Consistent marginals for the spin-(1, ½) Heisenberg chain with a field along x

Each cell n ∈ ℤ has spins aₙ and bₙ of lengths 1 and ½ (ħ = 1), and

H = Σₙ [aₙ·bₙ + bₙ·aₙ₊₁ − 0.5 (aˣₙ + bˣₙ)].

Bound the ground-state energy per cell, e, by requiring a cluster's density matrix to look translation invariant.

Gaps and percentages come from the printed, rounded numbers, unless stated otherwise.

On the consecutive sites a₁, b₁, a₂, b₂, a₃ (written a₁…a₃), sharing each term equally among its copies gives

K = (1/2) (a₁·b₁ + a₂·b₂ + b₁·a₂ + b₂·a₃) − (1/6) (aˣ₁ + aˣ₂ + aˣ₃) − (1/4) (bˣ₁ + bˣ₂),

whose translates add up to H. The lowest of the 108 levels of K is −1.76424. So e ≥ −1.7643 (bounds are verified and rounded outwards). Averaged over translations, the true state has the same reduced density matrix (marginal) on a₁b₁a₂ and a₂b₂a₃, and minimizing ⟨K⟩ under that condition raises the bound to −1.7127. To see what matters, each row below requires one more operator to have the same mean on all its copies in the cluster. Each was picked for its gain and simplicity, from up to 13 tried at that step.

operator | copies' means in the previous optimal density matrix | e ≥ | part of the full gain so far | lost if only this row is dropped (from unrounded values)
aˣₙ | 0.873, 0.795, 0.873 | −1.7585 | 11% | 95%
aₙ·bₙ | −0.83, −0.64 | −1.7165 | 93% | 6%
bₙ·aₙ₊₁ | −0.718, −0.758 | −1.7134 | 99% | 6%

The multipliers of these conditions add terms that cancel between translates. Rounded, they give the certificate

K′ = 0.35 a₁·b₁ + 0.65 a₂·b₂ + 0.65 b₁·a₂ + 0.35 b₂·a₃ + 0.05 aˣ₁ − 0.6 aˣ₂ + 0.05 aˣ₃ − 0.25 bˣ₁ − 0.25 bˣ₂.

The lowest of the 108 levels of K′ is −1.71563. So e ≥ −1.7157. The last row's −1.7134 uses the multipliers before rounding, and the full −1.7127 uses all the conditions, in separate certificates.

Matrix-product states of bond dimension χ give e ≤ −1.697 (χ = 2), −1.7039 (χ = 4) and −1.7040 (χ = 8 to 32). The best product state found has −1.2500, so the correlation energy is about 0.4540. The table's three lower bounds impose no condition, equal means for the terms of H, and equal marginals. The gap from the third to −1.7040 is given relative to the correlation energy.

best cluster tried of each length | states | no condition | terms of H | marginals | gap | time
a₁b₁a₂ | 18 | −1.805 | −1.805 | −1.805 | 22% | 0.02 s
a₁…b₂ | 36 | −1.874 | −1.751 | −1.75001 | 10% | 0.03 s
a₁…a₃ | 108 | −1.7643 | −1.7134 | −1.7127 | 1.9% | 0.1 s
a₁…b₃ | 216 | −1.809 | −1.7133 | −1.7126 | 1.9% | 0.9 s

Hence −1.7126 ≤ e ≤ −1.7040. The lower bound comes from the marginals on a₁…b₃, by a separate certificate that is not printed. On a₁…b₃, operators outside H close 8% of the gap left at −1.7133.

uncertified mean | optimum on 5 spins | on 6 | trial state
aₙ·bₙ | −0.732 | −0.731 | −0.727
bₙ·aₙ₊₁ | −0.732 | −0.731 | −0.727
aˣₙ | 0.776 | 0.778 | 0.792
bˣₙ | −0.278 | −0.278 | −0.292

The optimum has entropy 0.77 bits on a₁…a₃ but 1.02 on a₁b₁a₂, a drop that no translation-invariant state can have. On a₁…b₃ the drop is 0.99 bits.

With coefficient g on O = aˣₙ + bˣₙ, equal marginals within a₁…a₃ and freshly optimized trial states with χ ≤ 16 give:

g | e ≥ | e ≤ | product state | gap | ⟨O⟩ at the optimum | in the trial state
−0.25 | −1.5887 | −1.5790 | −1.1250 | 2.1% | 0.493 | 0.500
−0.5 | −1.7127 | −1.7040 | −1.2500 | 1.9% | 0.499 | 0.500
−0.75 | −1.8379 | −1.8290 | −1.3750 | 2.0% | 0.503 | 0.500
−1 | −1.965 | −1.954 | −1.500 | 2.4% | 0.508 | 0.500
−1.5 | −2.224 | −2.204 | −1.812 | 5.1% | 0.538 | 0.500